H₅⁴⁺ as an irregular planar cluster, lowest π state: a lower bound from the local energy, built term by term

An electron moves around these fixed nuclei, with positions (x, y, z) in bohr:
  1: charge 1 at (0.6, 1.1, 0)
  2: charge 1 at (−2, −2.3, 0)
  3: charge 1 at (−4, 1.9, 0)
  4: charge 1 at (1.8, −2.5, 0)
  5: charge 1 at (3.6, 1.8, 0)
E is the lowest level that is odd in z. In atomic units, without the constant repulsion between the nuclei, H = −∇²/2 + V, where V is the sum over the nuclei of −(charge)/(distance from the nucleus). The lowest such state is χ = z times a positive function, as it has no nodes beyond those that its symmetry forces. Since ∇²χ = 0, ∇²(χf) = χΔf, where Δf = ∇²f + 2∇χ·∇f/χ.
A variational calculation with many Gaussians gives E ≈ −1.0096 (computed). The task is to prove a lower bound without a basis set.

Terms that are alike share a coefficient, and are written as sums:
  Σ is over all the nuclei
  Σ_A is over nucleus 1
  Σ_B is over nucleus 2
  Σ_C is over nucleus 3
  Σ_D is over nucleus 4
  Σ_F is over nucleus 5
  Σ_K is over the pair (1, 5), 3.1 apart
  Σ_L is over the pair (1, 4), 3.8 apart
  Σ_M is over the pair (2, 4), 3.8 apart
  Σ_N is over the pair (1, 2), 4.3 apart
  Σ_O is over the pair (1, 3), 4.7 apart
  Σ_P is over the pair (2, 3), 4.7 apart
  Σ_T is over the triple (1, 4, 5)
  Σ_U is over the triple (1, 2, 4)
Inside a sum, a, b and d are the electron's distances from the first, second and third nucleus. So |∇a| = 1 and Δa = 4/a, and c = ∇a·∇b is the cosine of the angle between the directions to the two nuclei. Also r² = x² + y² + z².

The local energy of φ = χ exp(−S) is
  W = Hφ/φ = V + ΔS/2 − |∇S|²/2.
For any state ψ of this symmetry, integration by parts gives ⟨ψ|H − W|ψ⟩ = ∫|∇ψ − ψ∇φ/φ|²/2 ≥ 0, so E ≥ inf W (Barta's inequality). Here S must be finite inside the region. It may have cusps, but no kink across a surface, which would add a delta function to W. W is concave in the coefficients of S, so optimizing them is a convex problem with one constraint for each configuration, and only a few constraints are active. Adding a multiple of f to S changes W at the rate Δf/2 − ∇S·∇f. It can raise the best bound by at most its coefficient times the sum of these rates, weighted by the active constraints' Lagrange multipliers. Limits are for ε → 0⁺. Where W diverges, the constraint is that its leading coefficient is not negative, and the rates are those of that coefficient. The rates use the printed coefficients. Multipliers and optimized values are only computed. The multipliers add up to 1, apart from those where W diverges, and negligible ones are left out. “Proved” means that W ≥ the bound was verified for all configurations by interval arithmetic on boxes, with 1/r as a coordinate far away, and with each pole bounded through its coefficient. Proved bounds are rounded down, and the gaps and their percentages come from the bounds and E as printed.

Start with S = α Σ_A(a) + β Σ_B(a) + γ Σ_C(a) + δ Σ_D(a) + η Σ_F(a), a product of orbitals on all the nuclei. W's poles at the nuclei must not be negative, so α ≥ 1/2, β ≥ 1/2, γ ≥ 1/2, δ ≥ 1/2 and η ≥ 1/2. But far away all the ∇a are parallel, so |∇S|² tends to at least 25/4, and the best bound is only −25/8. S needs each cusp only near its own nucleus.

Each new term comes from a scan of simple ones, with additive constants sized from the variational calculation. Every candidate in turn is added, with all the coefficients roughly optimized, and one is picked by how close its bound comes to the computed E, with a penalty for a long formula. The other candidates shown are sampled afterwards, favouring those that gain, but leaving out any that beat it or nearly tie. Pairs of the candidates shown are tried too, though some may be skipped. A pair is kept only if it looks clearly better than those tried that include the term picked and have no tiny coefficient. The search also tries dropping a term that it added earlier, or changing any additive constant in it. These tries are reported only when they are adopted.

Round 1. About 360 candidates are tried for a term ζf, including these:
  f = Σ_P(1/(20 + ab)), Δf = Σ_P(−4a/(b(20 + ab)²) − 4b/(a(20 + ab)²) − 2c/(20 + ab)² + 2a²/(20 + ab)³ + 2b²/(20 + ab)³ + 4abc/(20 + ab)³).
  f = Σ_O((a − b)²/(a + b)²), Δf = Σ_O(8(a − b)/(a(a + b)²) − 8(a − b)/(b(a + b)²) + 4(1 − c)/(a + b)² − 8(a − b)²/(a(a + b)³) − 8(a − b)²/(b(a + b)³) + 12(1 + c)(a − b)²/(a + b)⁴).
  f = ln(Σ(exp(−0.5a))), for which, with m for the sum, ∇m = Σ((−0.5 exp(−0.5a))∇a), Δm = Σ((0.25 − 2/a) exp(−0.5a)) and Δf = Δm/m − |∇m|²/m².
  f = Σ_K(1/(2 + ab)), Δf = Σ_K(−4a/(b(2 + ab)²) − 4b/(a(2 + ab)²) − 2c/(2 + ab)² + 2a²/(2 + ab)³ + 2b²/(2 + ab)³ + 4abc/(2 + ab)³).
  f = Σ_K(ab/(a + b)), Δf = Σ_K(4a/(b(a + b)) + 4b/(a(a + b)) + 2c/(a + b) − 2a(3 + c)/(a + b)² − 2b(3 + c)/(a + b)² + 4ab(1 + c)/(a + b)³).
  f = Σ_K(1/(5 + ab)), Δf = Σ_K(−4a/(b(5 + ab)²) − 4b/(a(5 + ab)²) − 2c/(5 + ab)² + 2a²/(5 + ab)³ + 2b²/(5 + ab)³ + 4abc/(5 + ab)³).
With all the coefficients optimized again:
  f | best ζ | bound
  Σ_P(1/(20 + ab)) | −80 | −2.167
  Σ_O((a − b)²/(a + b)²) | −1.9 | −1.589
  ln(Σ(exp(−0.5a))) | −1.2 | −1.035
  Σ_K(1/(2 + ab)) | −4.3 | −1.824
  Σ_K(ab/(a + b)) | 1.2 | −1.870
  Σ_K(1/(5 + ab)) | −21 | −1.714
Keep ln(Σ(exp(−0.5a))), so that S = α Σ_A(a) + β Σ_B(a) + γ Σ_C(a) + δ Σ_D(a) + η Σ_F(a) + ζ ln(Σ(exp(−0.5a))).
With ζ = −1.2, η = 0.08, δ = 0.1, γ = 0.04, β = 0.106 and α = 0.21, E ≥ −1.037 is proved, which leaves a gap of 0.027 to the computed E.
At the optimum, the active constraints are:
  (1) (0.72, 0.13, 2.26), 2.5 from nucleus 1: multiplier 0.74
  (2) (0.6, 2.9, 0), 1.8 from nucleus 1: multiplier 0.13
  (3) (−3, −2.9, 0), 1.2 from nucleus 2: multiplier 0.07
  (4) (2.1, −3.5, 0), 1.0 from nucleus 4: multiplier 0.06

Round 2. About 290 candidates are tried for a term κf, including these:
  f = Σ_L(b/(10 + a)), Δf = Σ_L(4/(b(10 + a)) − 4b/(a(10 + a)²) − 2c/(10 + a)² + 2b/(10 + a)³).
  f = Σ_T(ln(a² + b² + d²)).
  f = Σ_O((a − b)²), Δf = Σ_O(20 − 8a/b − 8b/a − 4c).
  f = 1/Σ(a), for which, with m for the sum, ∇m = Σ((1)∇a), Δm = Σ(4/a) and Δf = 2|∇m|²/m³ − Δm/m².
With all the coefficients optimized again:
  f | rates at (1), (2), (3), (4) | weighted sum | best κ | bound
  Σ_L(b/(10 + a)) | 0.0036, −0.056, −0.019, 0.059 | −0.0024 | −0.88 | −1.0341
  Σ_T(ln(a² + b² + d²)) | 0.030, −0.095, −0.23, −0.19 | −0.018 | −0.040 | −1.0350
  Σ_O((a − b)²) | 0.49, 2.0, 0.23, −0.23 | 0.62 | 0.0021 | −1.0346
  1/Σ(a) | 0.00049, 0.0016, 0.0034, 0.0032 | 0.0010 | 8.3 | −1.0283
Keep 1/Σ(a), so that S = α Σ_A(a) + β Σ_B(a) + γ Σ_C(a) + δ Σ_D(a) + η Σ_F(a) + ζ ln(Σ(exp(−0.5a))) + κ/Σ(a).
With κ = 8, ζ = −1.23, η = 0.09, δ = 0.12, γ = 0.064, β = 0.126 and α = 0.229, E ≥ −1.0287 is proved, which leaves a gap of 0.019.
At the optimum, the active constraints are:
  (1) (1.2, −0.2, 1.9), 2.4 from nucleus 1: multiplier 0.49
  (2) (0.6, 3.3, 0), 2.2 from nucleus 1: multiplier 0.22
  (3) (−3.6, −3.2, 0), 1.8 from nucleus 2: multiplier 0.19
  (4) (0.2, −1, 0), 2.1 from nucleus 1: multiplier 0.09
  (5) (2.4, −3.8, 0), 1.4 from nucleus 4: multiplier 0.01

Round 3. About 280 candidates are tried for a term νf, including these:
  f = Σ_L((a − b)³), Δf = Σ_L(−12a²/b + 48a + 12b²/a − 48b − 12ac + 12bc).
  f = Σ_B(ln(20 + a²)), Δf = Σ_B(10/(20 + a²) − 4a²/(20 + a²)²).
  f = Σ_N(ln(a + b)), Δf = Σ_N(4/(a(a + b)) + 4/(b(a + b)) − 2(1 + c)/(a + b)²).
  f = Σ_K(b/(1 + a)), Δf = Σ_K(4/(b(1 + a)) − 4b/(a(1 + a)²) − 2c/(1 + a)² + 2b/(1 + a)³).
  f = y²/(20 + r²), Δf = 2/(20 + r²) − 18y²/(20 + r²)² + 8r²y²/(20 + r²)³.
  f = Σ_D(√(20 + a²)), Δf = Σ_D(5/√(20 + a²) − a²/((20 + a²)√(20 + a²))).
  f = Σ_A(ln(20 + a²)), Δf = Σ_A(10/(20 + a²) − 4a²/(20 + a²)²).
With all the coefficients optimized again:
  f | rates at (1), (2), (3), (4), (5) | weighted sum | best ν | bound
  Σ_L((a − b)³) | −4.0, 23, 0.58, −0.51, −43 | 2.7 | 0.00014 | −1.0281
  Σ_B(ln(20 + a²)) | 0.019, −0.11, 0.030, 0.20, −0.084 | 0.0080 | 0.12 | −1.0279
  Σ_N(ln(a + b)) | 0.0130, −0.0882, −0.128, 0.344, −0.125 | −0.0076 | −0.054 | −1.0280
  Σ_K(b/(1 + a)) | 0.053, 0.11, 0.015, −0.18, 0.028 | 0.037 | 0.039 | −1.0273
  y²/(20 + r²) | 0.038, −0.18, −0.054, 0.011, −0.13 | −0.032 | −0.044 | −1.0275
  Σ_D(√(20 + a²)) | 0.234, −0.440, −0.428, 0.511, 0.190 | −0.016 | −0.033 | −1.0279
  Σ_A(ln(20 + a²)) | 0.0585, 0.0214, −0.166, 0.154, −0.158 | 0.014 | 0.50 | −1.0241
Keep Σ_A(ln(20 + a²)), so that S = α Σ_A(a) + β Σ_B(a) + γ Σ_C(a) + δ Σ_D(a) + η Σ_F(a) + ζ ln(Σ(exp(−0.5a))) + κ/Σ(a) + ν Σ_A(ln(20 + a²)).
With ν = 0.5, κ = 6, ζ = −1.28, η = 0.07, δ = 0.1, γ = 0.03, β = 0.13 and α = 0.139, E ≥ −1.0246 is proved, which leaves a gap of 0.015.
At the optimum, the active constraints are:
  (1) (0.58, −0.31, 2.64), 3.0 from nucleus 1: multiplier 0.47
  (2) (−4, −2.3, 0), 2.0 from nucleus 2: multiplier 0.23
  (3) (1.8, 0.1, 0), 1.6 from nucleus 1: multiplier 0.2
  (4) (0.5, 3.1, 0), 2.0 from nucleus 1: multiplier 0.08
  (5) (2.4, −3.7, 0), 1.3 from nucleus 4: multiplier 0.02

Round 4. About 280 candidates are tried for a term τf, including these:
  f = Σ_P(ln(a + b)), Δf = Σ_P(4/(a(a + b)) + 4/(b(a + b)) − 2(1 + c)/(a + b)²).
  f = ln(Σ(exp(−a))), for which, with m for the sum, ∇m = Σ((−exp(−a))∇a), Δm = Σ((1 − 4/a) exp(−a)) and Δf = Δm/m − |∇m|²/m².
  f = ln(0.5 Σ_A(exp(−a)) + Σ_B(exp(−a)) + Σ_C(exp(−a)) + Σ_D(exp(−a)) + Σ_F(exp(−a))).
  f = Σ_K(ab/(a + b)).
  f = Σ_M(a/(10 + b)), Δf = Σ_M(4/(a(10 + b)) − 4a/(b(10 + b)²) − 2c/(10 + b)² + 2a/(10 + b)³).
With all the coefficients optimized again:
  f | rates at (1), (2), (3), (4), (5) | weighted sum | best τ | bound
  Σ_P(ln(a + b)) | −0.026, 0.000027, −0.00042, −0.030, −0.099 | −0.017 | −0.077 | −1.0232
  ln(Σ(exp(−a))) | 0.27, 0.067, −0.49, 0.036, −0.33 | 0.041 | 0.13 | −1.0219
  ln(0.5 Σ_A(exp(−a)) + Σ_B(exp(−a)) + Σ_C(exp(−a)) + Σ_D(exp(−a)) + Σ_F(exp(−a))) | 0.29, 0.060, −0.42, 0.093, −0.34 | 0.067 | 0.11 | −1.0191
  Σ_K(ab/(a + b)) | −0.066, −0.36, 0.35, −0.0033, −0.30 | −0.050 | −0.026 | −1.0231
  Σ_M(a/(10 + b)) | −0.0032, 0.0040, −0.010, −0.017, −0.049 | −0.0049 | −0.42 | −1.0226
Keep ln(0.5 Σ_A(exp(−a)) + Σ_B(exp(−a)) + Σ_C(exp(−a)) + Σ_D(exp(−a)) + Σ_F(exp(−a))), so that S = α Σ_A(a) + β Σ_B(a) + γ Σ_C(a) + δ Σ_D(a) + η Σ_F(a) + ζ ln(Σ(exp(−0.5a))) + κ/Σ(a) + ν Σ_A(ln(20 + a²)) + τ ln(0.5 Σ_A(exp(−a)) + Σ_B(exp(−a)) + Σ_C(exp(−a)) + Σ_D(exp(−a)) + Σ_F(exp(−a))).
With τ = 0.11, ν = 0.55, κ = 8, ζ = −1.65, η = 0.04, δ = 0.104, γ = 0.02, β = 0.104 and α = 0.122, E ≥ −1.0195 is proved, which leaves a gap of 0.0099.
At the optimum, the active constraints with the largest multipliers are:
  (1) (1.39, −1.48, 2.46), 2.7 from nucleus 4: multiplier 0.509
  (2) (1.1, 3.9, 0), 2.8 from nucleus 1: multiplier 0.11
  (3) (−3.8, −2.5, 0), 1.8 from nucleus 2: multiplier 0.1
  (4) (0.4, 2.5, 0), 1.4 from nucleus 1: multiplier 0.09

Round 5. About 270 candidates are tried for a term ξf, including these:
  f = Σ_N((a − b)²), Δf = Σ_N(20 − 8a/b − 8b/a − 4c).
  f = √(2 + r²), Δf = 5/√(2 + r²) − r²/((2 + r²)√(2 + r²)).
  f = Σ_B(a²/(3 + a)), Δf = Σ_B(10/(3 + a) − 8a/(3 + a)² + 2a²/(3 + a)³).
  f = Σ_U(abd/(a + b + d)²).
  f = ln(Σ_A(exp(−0.5a)) + Σ_B(exp(−0.5a)) + 0.5 Σ_C(exp(−0.5a)) + Σ_D(exp(−0.5a)) + Σ_F(exp(−0.5a))).
  f = Σ_N((a − b)⁴), Δf = Σ_N(16(a − b)³/a − 16(a − b)³/b + 24(1 − c)(a − b)²).
With all the coefficients optimized again:
  f | best ξ | bound
  Σ_N((a − b)²) | −0.00050 | −1.0189
  √(2 + r²) | no gain (meaning under about 1% of what is left to gain)
  Σ_B(a²/(3 + a)) | 0.034 | −1.0190
  Σ_U(abd/(a + b + d)²) | no gain
  ln(Σ_A(exp(−0.5a)) + Σ_B(exp(−0.5a)) + 0.5 Σ_C(exp(−0.5a)) + Σ_D(exp(−0.5a)) + Σ_F(exp(−0.5a))) | −0.80 | −1.0170
  Σ_N((a − b)⁴) | −0.000035 | −1.0187
Keep ln(Σ_A(exp(−0.5a)) + Σ_B(exp(−0.5a)) + 0.5 Σ_C(exp(−0.5a)) + Σ_D(exp(−0.5a)) + Σ_F(exp(−0.5a))), so that S = α Σ_A(a) + β Σ_B(a) + γ Σ_C(a) + δ Σ_D(a) + η Σ_F(a) + ζ ln(Σ(exp(−0.5a))) + κ/Σ(a) + ν Σ_A(ln(20 + a²)) + τ ln(0.5 Σ_A(exp(−a)) + Σ_B(exp(−a)) + Σ_C(exp(−a)) + Σ_D(exp(−a)) + Σ_F(exp(−a))) + ξ ln(Σ_A(exp(−0.5a)) + Σ_B(exp(−0.5a)) + 0.5 Σ_C(exp(−0.5a)) + Σ_D(exp(−0.5a)) + Σ_F(exp(−0.5a))).
With ξ = −0.8, τ = 0.1, ν = 0.4, κ = 7.6, ζ = −0.77, η = 0.06, δ = 0.117, γ = 0.056, β = 0.1 and α = 0.13, E ≥ −1.0174 is proved, which leaves a gap of 0.0078.

So far, S = 0.13 Σ_A(a) + 0.1 Σ_B(a) + 0.056 Σ_C(a) + 0.117 Σ_D(a) + 0.06 Σ_F(a) − 0.77 ln(Σ(exp(−0.5a))) + 7.6/Σ(a) + 0.4 Σ_A(ln(20 + a²)) + 0.1 ln(0.5 Σ_A(exp(−a)) + Σ_B(exp(−a)) + Σ_C(exp(−a)) + Σ_D(exp(−a)) + Σ_F(exp(−a))) − 0.8 ln(Σ_A(exp(−0.5a)) + Σ_B(exp(−0.5a)) + 0.5 Σ_C(exp(−0.5a)) + Σ_D(exp(−0.5a)) + Σ_F(exp(−0.5a)))
gives E ≥ −1.0174. The gap is 0.77% of the binding energy, −E.

The search went further. Those steps are left out, as each gained little or was not proved, but they did lead to a better bound. The best one proved is E ≥ −1.0163, which leaves a gap of 0.0067, and comes from
  S = 0.1486 Σ_A(a) + 0.101 Σ_B(a) + 0.066 Σ_C(a) + 0.125 Σ_D(a) + 0.068 Σ_F(a) − 0.887 ln(Σ(exp(−0.5a))) + 7/Σ(a) + 0.3 Σ_A(ln(20 + a²)) + 0.11 ln(0.5 Σ_A(exp(−a)) + Σ_B(exp(−a)) + Σ_C(exp(−a)) + Σ_D(exp(−a)) + Σ_F(exp(−a))) − 0.8 ln(Σ_A(exp(−0.5a)) + Σ_B(exp(−0.5a)) + 0.5 Σ_C(exp(−0.5a)) + Σ_D(exp(−0.5a)) + Σ_F(exp(−0.5a))) + 0.33 ln(Σ(1/(5 + a)²)).